Is there a gap in a qutrit chain with the moves 02 ↔ 12 ↔ 21 and 10 ↔ 22?

Each site of an infinite chain has the states |0⟩, |1⟩, |2⟩, and H = Σhᵢ, where hᵢ acts on 2 consecutive sites as P₁ + P₂ + P₃, with orthogonal projectors on
P₁: 3|02⟩ + 2|12⟩ + 2|21⟩
P₂: 2|10⟩ − |22⟩
P₃: the span of |01⟩, |11⟩, |20⟩
Bound Δ, the infimum of the positive spectrum over all finite defects and domain walls between zero-energy states.

All bounds are rounded outwards (lower ones down, upper ones up). The percentage width comes from the printed bounds, as does the percentage after “at least”, which is rounded down.

Up to period 3, the repeating pattern on which no term acts is 0.

Upper bounds. H maps a finite defect in such patterns only to other shapes and positions of it, and any positive level among these is at least Δ (z is the Bloch phase per step, tried at ±1). A search of hundreds of defects for low levels gave this example:
- …000 2 000… reaches more than 1000 shapes. Keeping 3, 10, 40, 200, 1000 of them, always adding the narrowest neighbour (widths up to 2, 4, 5, 6, 8), and minimizing ⟨H²⟩/⟨H⟩, which ignores zero modes, gives Δ ≤ 1.29, 0.983, 0.922, 0.921, 0.921, the last at z = 1.

On 3 sites, h₁+h₂ splits the strings on which it acts into connected classes:
001 (and 1 more with this spectrum): 1
the 11 strings connected to 002: eigenvalues 0.0110, 0.119, 0.348, 0.665, …
010 022 101 110 122 202 212 221: [[153,−34,0,0,0,0,0,0], [−34,62,0,0,30,0,30,0], [0,0,153,0,0,0,0,−34], [0,0,0,153,−34,0,0,0], [0,30,0,−34,37,0,20,0], [0,0,0,0,0,130,30,30], [0,30,0,0,20,30,40,20], [0,0,−34,0,0,30,20,37]]/85, characteristic polynomial (x − 1)(x − 2)(5x² − 10x + 1)(7225x⁴ − 28900x³ + 33345x² − 8890x + 392), eigenvalues 0.0548, (5 − 2√5)/5, 0.299, 1, …
011 (and 2 more with this spectrum): 2
100 220: [[4,−2], [−2,6]]/5, characteristic polynomial 5x² − 10x + 4, eigenvalues (5 − √5)/5, (5 + √5)/5

A short certificate, checked exactly, is M = 0.3{h₁,h₂} + 0.47{h₂,h₃} + 0.23{h₃,h₄} + 0.6{h₁,h₃} + 0.4{h₂,h₄} + {h₁,h₄} + ΣᵢΣ_P aᵢ(P) Pᵢ ≥ 0, where h = ΣP:
projector | a₁, a₂, a₃, a₄ | 1 − Σa
P₁ | 0, 0.4, 0.4, 0.09 | 0.11
P₂ | 0.1, 0.3, 0.4, 0.09 | 0.11
P₃ | 0.05, 0.4, 0.4, 0.04 | 0.11
The anticommutators have total weight 1 at each distance up to 3, as in H², and farther terms commute and have products ≥ 0. So the translates of M add up to at most H² − 0.11H, and Δ ≥ 0.11.

Lower bounds. Let εₘ be the least nonzero level of m consecutive terms with open ends. Terms more than 1 apart commute, so their products are ≥ 0, and ‖h‖ ≤ 1. Squaring the block and adding its translates, as Knabe did, then gives Δ ≥ (mεₘ − 1)/(m − 1), which no length below makes positive. Gosset and Mozgunov's weights j(m + 1 − j) on the terms give (35/32)(ε₅ − 1/7) at m = 5. More flexibly, a semidefinite program makes Σᵢⱼhᵢhⱼ/(m − |i − j|) − γΣhᵢ/m + Y⊗1 − 1⊗Y ≥ 0 on the block, where Y acts on the excited states of m − 1 terms, within each class of strings that they connect. Over all translates Y cancels and only distant products are missing, so H² ≥ γH and Δ ≥ γ.
m | largest matrix | εₘ ≥ | in the class of | Gosset–Mozgunov | unknowns in Y | γ | seconds
2 | 11 | 0.0110 | 002 | none | 5 | fails (≈ −0.89) | 0.02
3 | 37 | 0.0666 | 0010 | none | 110 | 0.135 | 0.08
4 | 117 | 0.1283 | 00002 | none | 1244 | 0.313 | 1
5 | 359 | 0.1809 | 000010 | 0.0416 | – | not run | 0.2

What mattered at m = 4. Each version of that inequality is limited by a worst block state (uncertified), whose products at distance 0, 1, … add up to about the best γ, in units of its energy. With Y = 0 it has 9, 35, 41, 15% of its energy on successive terms, whereas Y forces equal shares.
version | % of its energy in the leading parts of h | products by distance | γ
Y = 0 | P₃: 37, P₂: 32, P₁: 31 | 1.000, −1.303, 0.234, 0.009 | none
no products beyond distance 1 | P₃: 45, P₂: 31, P₁: 24 | 1.000, −1.145 | none
full | P₂: 35, P₃: 34, P₁: 31 | 1.000, −1.032, 0.279, 0.066 | 0.313

So 0.313 ≤ Δ ≤ 0.921, a width of 66% of the upper bound. The level ε₅ ≤ 0.1810, with 7, 24, 30, 29, 10% of its energy on successive terms, lies at least 42% below Δ: the ends put it inside the bulk gap.